Sharing out the kinetic energy in H₆⁵⁺ as a piece of the diamond lattice

Nuclei 1–6, each of charge 1, are fixed at (0,0,2), (0,2,0), (1,1,1), (2,0,0), (2,2,2) and (3,3,1), in units of 0.8/√3. An electron in ℝ³, at distances r₁, …, r₆ from them, has H = −½Δ − 1/r₁ − … − 1/r₆ in atomic units. How well do fragments of fewer than 6 nuclei bound its ground energy E from below?

Bounds are rounded outwards (lower ones down, upper ones up). Gaps, and the percentages of them closed, come from the printed bounds.

The point group Cs makes the sites within {2,4} equivalent. The distances are
site | to 1 | to 2 | to 3 | to 4 | to 5 | to 6
1 | 0 | 1.31 | 0.8 | 1.31 | 1.31 | 2.01
2 | 1.31 | 0 | 0.8 | 1.31 | 1.31 | 1.53
3 | 0.8 | 0.8 | 0 | 0.8 | 0.8 | 1.31
5 | 1.31 | 1.31 | 0.8 | 1.31 | 0 | 0.8
6 | 2.01 | 1.53 | 1.31 | 1.53 | 0.8 | 0

If H is an average of Hamiltonians with charges on fewer sites, E is at least the average of their ground energies, since H's ground state is a trial state for each of these fragments. If each fragment's weight is shared among its images under Cs, it's enough to match the total charges 1 on {1}, 2 on {2,4}, 1 on {3}, 1 on {5} and 1 on {6}. Single atoms do best with charge 6 each and the weights 1/6, 1/3, 1/6, 1/6 and 1/6, which gives E ≥ −18. For more sites, a search with linear programs picks weights, and charges in steps of 0.5. Beyond pairs it skips some sets of sites, favouring the most spread out. Pairs are certified in spheroidal coordinates, larger fragments by Birman–Schwinger.

With nearest-neighbour pairs:
−½Δ − 4/r₁ − 1.5/r₃ (sites 0.8 apart) ≥ −9.921, weight 1/4
−½Δ − 4/r₂ − 1/r₃ (sites 0.8 apart) ≥ −9.266, weight 1/4
−½Δ − 4/r₂ − 1.5/r₃ ≥ −9.921, weight 1/4
−½Δ − 4/r₅ − 4/r₆ (sites 0.8 apart) ≥ −14.132, weight 1/4
The charges add up: (1/4)(4) = 1 on {1}; (1/4)(4) + (1/4)(4) = 2 on {2,4}; (1/4)(1.5) + (1/4)(1) + (1/4)(1.5) = 1 on {3}; (1/4)(4) = 1 on {5}; (1/4)(4) = 1 on {6}. So E ≥ −(1/4)(9.921) − (1/4)(9.266) − (1/4)(9.921) − (1/4)(14.132) ≥ −10.810.

With all pairs:
−½Δ − 3/r₁ − 3/r₂ (sites 1.31 apart) ≥ −7.232, weight 1/3
−½Δ − 3/r₂ − 3/r₅ (sites 1.31 apart) ≥ −7.232, weight 1/3
−½Δ − 3/r₃ − 3/r₆ (sites 1.31 apart) ≥ −7.232, weight 1/3
The charges add up: (1/3)(3) = 1 on {1}; (1/3)(3) + (1/3)(3) = 2 on {2,4}; (1/3)(3) = 1 on {3}; (1/3)(3) = 1 on {5}; (1/3)(3) = 1 on {6}. So E ≥ −(1/3)(7.232) − (1/3)(7.232) − (1/3)(7.232) ≥ −7.232.

With triples:
−½Δ − 2.5/r₁ − 2.5/r₂ − 2.5/r₄ (sites 1.31, 1.31, 1.31 apart) ≥ −7.832, weight 1/30
−½Δ − 2.5/r₁ − 2.5/r₂ − 2.5/r₅ (sites 1.31, 1.31, 1.31 apart) ≥ −7.832, weight 1/15
−½Δ − 1.5/r₁ − 2/r₃ − 2/r₆ (sites 0.8, 2.01, 1.31 apart) ≥ −5.426, weight 1/2
−½Δ − 2/r₂ − 2/r₄ − 2/r₅ (sites 1.31, 1.31, 1.31 apart) ≥ −5.800, weight 1/3
−½Δ − 2.5/r₂ − 2.5/r₄ − 2.5/r₅ ≥ −7.832, weight 1/15
The charges add up: (1/30)(2.5) + (1/15)(2.5) + (1/2)(1.5) = 1 on {1}; (1/30)(5) + (1/15)(2.5) + (1/3)(4) + (1/15)(5) = 2 on {2,4}; (1/2)(2) = 1 on {3}; (1/15)(2.5) + (1/3)(2) + (1/15)(2.5) = 1 on {5}; (1/2)(2) = 1 on {6}. So E ≥ −(1/30)(7.832) − (1/15)(7.832) − (1/2)(5.426) − (1/3)(5.800) − (1/15)(7.832) ≥ −5.952.

With quadruples:
−½Δ − 1/r₁ − 1/r₂ − 1.5/r₃ − 2/r₆ (sites 1.31, 0.8, 2.01, 0.8, 1.53, 1.31 apart) ≥ −5.012, weight 2/11
−½Δ − 1.5/r₁ − 2/r₂ − 2/r₄ − 2/r₅ (sites 1.31, 1.31, 1.31, 1.31, 1.31, 1.31 apart) ≥ −7.164, weight 4/11
−½Δ − 1/r₁ − 1.5/r₃ − 1/r₅ − 1/r₆ (sites 0.8, 1.31, 2.01, 0.8, 1.31, 0.8 apart) ≥ −4.259, weight 1/11
−½Δ − 1/r₁ − 1.5/r₃ − 1/r₅ − 1.5/r₆ ≥ −4.766, weight 1/11
−½Δ − 1/r₁ − 2/r₃ − 1/r₅ − 1.5/r₆ ≥ −5.685, weight 1/11
−½Δ − 1/r₂ − 1.5/r₃ − 1/r₄ − 1.5/r₆ (sites 0.8, 1.31, 1.53, 0.8, 1.31, 1.53 apart) ≥ −4.626, weight 2/11
The charges add up: (2/11)(1) + (4/11)(1.5) + (1/11)(1) + (1/11)(1) + (1/11)(1) = 1 on {1}; (2/11)(1) + (4/11)(4) + (2/11)(2) = 2 on {2,4}; (2/11)(1.5) + (1/11)(1.5) + (1/11)(1.5) + (1/11)(2) + (2/11)(1.5) = 1 on {3}; (4/11)(2) + (1/11)(1) + (1/11)(1) + (1/11)(1) = 1 on {5}; (2/11)(2) + (1/11)(1) + (1/11)(1.5) + (1/11)(1.5) + (2/11)(1.5) = 1 on {6}. So E ≥ −(2/11)(5.012) − (4/11)(7.164) − (1/11)(4.259) − (1/11)(4.766) − (1/11)(5.685) − (2/11)(4.626) ≥ −5.695.

All 6 nuclei together, with 10 Sturmian shells each, give −5.4775 ≤ E ≤ −5.4728 in 1.8 s. Gaps are measured from −5.4728.
fragments | site sets tried | lower | gap/(−E) | previous gap closed | added time
atoms | 5 | −18 | 229% | – | –
nearest-neighbour pairs | 4 | −10.810 | 98% | 57% | 0.2 s
all pairs | 11 | −7.232 | 32% | 67% | 0.2 s
triples | 9 | −5.952 | 8.8% | 73% | 6.1 s
quadruples | 7 | −5.695 | 4.1% | 54% | 25 s

By weight, the chosen pairs are 1.31 apart, against 1.22 over all 15 pairs. Searching again without one pair and its equivalents takes −7.232 to −7.464 for {3,6}, −7.232 for {1,2} and −7.232 for {2,5}. The pair bound lets each fragment choose its own state, with these uncertified moments:
state | ⟨−½Δ⟩ | ⟨1/r⟩ at 1 | ⟨1/r⟩ at 2,4 | ⟨1/r⟩ at 3 | ⟨1/r⟩ at 5 | ⟨1/r⟩ at 6
{1,2}, charges 3, 3 | 3.95 | 1.86 | 1.86 | – | – | –
{2,5}, charges 3, 3 | 3.95 | – | 1.86 | – | 1.86 | –
{3,6}, charges 3, 3 | 3.95 | – | – | 1.86 | – | 1.86
all 6 | 1.7 | 1.05 | 1.12 | 1.73 | 1.29 | 0.883
On average they pay 3.95 of kinetic energy for 11.2 of attraction, where the real state pays 1.7 for 7.2.

The nuclei repel by at least 13.41, so the −10.810 from nearest-neighbour pairs, unlike the atoms' bound, puts this geometry above −0.5, the energy of hydrogen and 5 distant bare nuclei.